Weighted clusters for the SU(3) Heisenberg model on the simplex-decorated kagome lattice, J = (1, 1, 1, 1)

SU(3) spins, each with three colours, sit on the infinite kagome lattice with every site replaced by a fully connected group of sites, one for each of its bonds. Its 2D cell has twelve sites (A1 to A12), and A6(−1,1) is A6 shifted by (−1,1) cells. Each cell's 24 bonds form four symmetry classes:
class 1, J₁ = 1: A1–A3, A2–A5, A4–A8, A6–A12, A7–A10, A9–A11 (making dimers)
class 2, J₂ = 1: A1–A5, A2–A3, A4–A6, A7–A9, A8–A12, A10–A11 (making dimers)
class 3, J₃ = 1: A1–A2, A3–A5, A4–A12, A6–A8, A7–A11, A9–A10 (making dimers)
class 4, J₄ = 1: A1–A7, A2–A6(−1,1), A3–A4, A5–A9(0,1), A8–A10, A11–A12(−1,0) (making dimers)
H = Σ J Pᵢⱼ counts each bond once. Pᵢⱼ swaps two sites' colours. Bound the ground-state energy per site, e.

Bounds are rounded outwards (lower ones down, upper ones up), and a tiny safety margin can shift even round values. Unless stated otherwise, gaps and percentages come from the printed numbers.

Let p₁, p₂, p₃, p₄ be the means of ⟨P⟩ over each class. Then e = 0.5 p₁ + 0.5 p₂ + 0.5 p₃ + 0.5 p₄. The contents of Young diagrams with at most three rows show p₁ + p₂ + p₃ + p₄ ≥ −2 on a four-arm star (A1, A2, A3, A5, A7). Multiplying by 0.5 gives e ≥ −1.0000.

Any state bounds e from above. These repeat a unit along the given cell vectors, perhaps with commuting or disjoint gates on top, so that interval arithmetic can evaluate them on the infinite lattice.
optimized unit | repeated by | e ≤
twelve unentangled spins | (1,0) (0,1) | 0.1667
three 8-site clusters | (1,0) (1,−2) | −0.5 + 10⁻⁶
one 8-site and one 4-site cluster joined by two 3-site and three 2-site gates | (1,0) (0,1) | −0.5067

For Anderson's cluster bound, spread one cell's total couplings, 6 for p₁, 6 for p₂, 6 for p₃ and 6 for p₄, over the matching terms in a cluster, to make an operator W. Averaged over its symmetry copies, ⟨W⟩ = 12e in the ground state, so e ≥ λ/12 for its lowest eigenvalue λ. The weights can be tuned, and other terms added with weights that cancel over equivalent places, since neither changes that average. These are five of 38 clusters tried with tuned weights, each the best trade-off of bound and simplicity in its size range, except III, picked as a weaker contrast:
I, a class-1 bond with its four neighbours: A1, A3, A2, A5, A4, A7
II, a tetrahedron with its four neighbours: A1, A2, A3, A5, A4, A7, A9(0,1), A6(−1,1)
III, a class-2 bond with its four neighbours and two further sites: A1, A5, A2, A3, A7, A9(0,1), A9, A7(0,1)
IV, a tetrahedron with its four neighbours and one further site: A1, A2, A3, A5, A6(−1,1), A4, A7, A9(0,1), A11(0,1)
V, A1 with its four neighbours and six further sites: A1, A3, A2, A5, A7, A10, A11, A9, A4, A6(−1,1), A9(0,1)

The table has certified lower bounds on e, with the number of free weights in brackets. The gap is from a row's best bound to the best trial state's energy, relative to 1.1734, that state's depth below the infinite-temperature energy 2/3.
cluster | sites | bonds by class | equal weights | tuned weights | added pair terms | added three-site terms | gap | seconds
I | 6 | 2+2+2+2 | −0.8536 | −0.7501 (1) | none free | −0.7501 (2) | 21% | 0.3
II | 8 | 2+2+2+4 | −0.6612 | none free | none free | none free | 13% | 0.1
III | 8 | 2+4+2+2 | −0.9820 | −0.7487 (2) | −0.7420 (3) | −0.7321 (6) | 19% | 0.8
IV | 9 | 3+2+2+4 | −0.8133 | −0.6612 (7) | −0.6599 (22) | −0.6573 (68) | 13% | 5
V | 11 | 4+4+4+4 | −0.7491 | −0.6451 (12) | −0.6400 (34) | not run | 11% | 12
On V, tuned weights close 43% of the gap from −0.7491 and added pair terms 2.1%.

Number the sites of V from 1 to 11. Each row's terms share its weight evenly.
for | terms | equal weight | mean in a ground state of that W | tuned weight
p₁ | 1–2 | 1.5 | −0.149 | 2.543
p₁ | 3–4 | 1.5 | −0.149 | 2.376
p₁ | 5–6 | 1.5 | 0.333 | 0.691
p₁ | 7–8 | 1.5 | −1.000 | 0.39
p₂ | 1–4 | 1.5 | −0.149 | 2.543
p₂ | 2–3 | 1.5 | −0.149 | 2.376
p₂ | 5–8 | 1.5 | 0.333 | 0.691
p₂ | 6–7 | 1.5 | −1.000 | 0.39
p₃ | 1–3 | 1.5 | −0.149 | 2.543
p₃ | 2–4 | 1.5 | −0.149 | 2.376
p₃ | 5–7 | 1.5 | 0.333 | 0.691
p₃ | 6–8 | 1.5 | −1.000 | 0.39
p₄ | 1–5 | 1.5 | −0.774 | 2.563
p₄ | 2–9 | 1.5 | −0.774 | 1.147
p₄ | 3–10 | 1.5 | −0.774 | 1.145
p₄ | 4–11 | 1.5 | −0.774 | 1.145
Equal weights let p₃ be −1.000 on 6–8 but 0.333 on the equivalent 5–7. Tuning gives these two terms the weights 0.39 and 0.69, and both means become −0.251 in a mixture of the tuned W's lowest states. For the Young diagrams [5,3,3], [4,4,3], [5,4,2], [6,3,2], [5,5,1], W's lowest levels are −7.7415, −7.7407, −7.6664, −7.4318, −6.5255, and no other sector goes below the least of them. With these rounded weights, interval Cholesky factorization proves W ≥ −7.7416, so e ≥ −0.6452. The table's −0.6451 comes from a separate certificate, with the weights tuned to seven decimals.

That optimum still tells apart operators that the lattice makes equivalent. Added terms equalize the sets (a), (b) and (c) in turn, each the best of up to four tried, using four of the 22 further free weights.
set | added terms | mean just before its turn | weight
(a) | P on 2–6 | 0.280 | 0.009
(a) | P on 5–9 | 0.321 | 0.103
(a) | P on 10–11 | 0.080 | −0.112
(b) | P on 5–11 | 0.305 | 0.119
(b) | P on 9–10 | −0.026 | −0.119
(c) | P on 5–10 | 0.285 | 0.119
(c) | P on 9–11 | −0.179 | −0.119
The 16 earlier weights are now 2.471, 2.326, 0.785, 0.418, 2.491, 2.306, 0.785, 0.418, 2.491, 2.306, 0.785, 0.418, 2.494, 1.14, 1.183, 1.183. With this rounding, W ≥ −7.6904, so e ≥ −0.6409, a gain of 0.0043. With unrounded weights, the three steps bring 8%, 32% and 60% of the gain. The table's −0.6400 comes from a separate certificate, with all 34 free weights tuned to seven decimals.

The best lower bound is the table's entry for V with added pair terms, whose certificate isn't printed. So −0.6400 ≤ e ≤ −0.5067, which is 0.6734 to 0.8067 below the unentangled state's 0.1667.
uncertified mean | optimum of cluster V | best trial state | difference × coefficient in e
p₁ | −0.2729 | −0.3068 | −0.0170
p₂ | −0.2359 | −0.2992 | −0.0317
p₃ | −0.2363 | −0.2410 | −0.0024
p₄ | −0.5348 | −0.1664 | 0.1842
The last column adds up to 0.1331, which differs from cluster V's gap of 0.1333 owing to rounding.

Retuning cluster IV, without added terms, at other values of J₂ gives these bounds, beside its uncertified means:
J₂ | e ≥ | p₁ | p₂ | p₃ | p₄
0.25 | −0.7424 | −0.40 | 0.49 | −0.50 | −0.71
0.5 | −0.6921 | −0.38 | 0.31 | −0.49 | −0.67
0.75 | −0.6647 | −0.35 | 0.13 | −0.47 | −0.61
1.25 | −0.7435 | 0.0001 | −0.79 | 0.00 | −0.50
1.5 | −0.8546 | 0.06 | −0.92 | 0.06 | −0.45
2 | −1.0904 | 0.08 | −0.96 | 0.08 | −0.42
Used as a trial state at another J₂, the original ground state has energy e + (0.5 p₂)(J₂ − 1), which can't be below that row's bound. Since e ≤ −0.5067, J₂ = 0.25 gives p₂ ≤ (−0.7424 + 0.5067)/(−0.375) ≤ 0.629.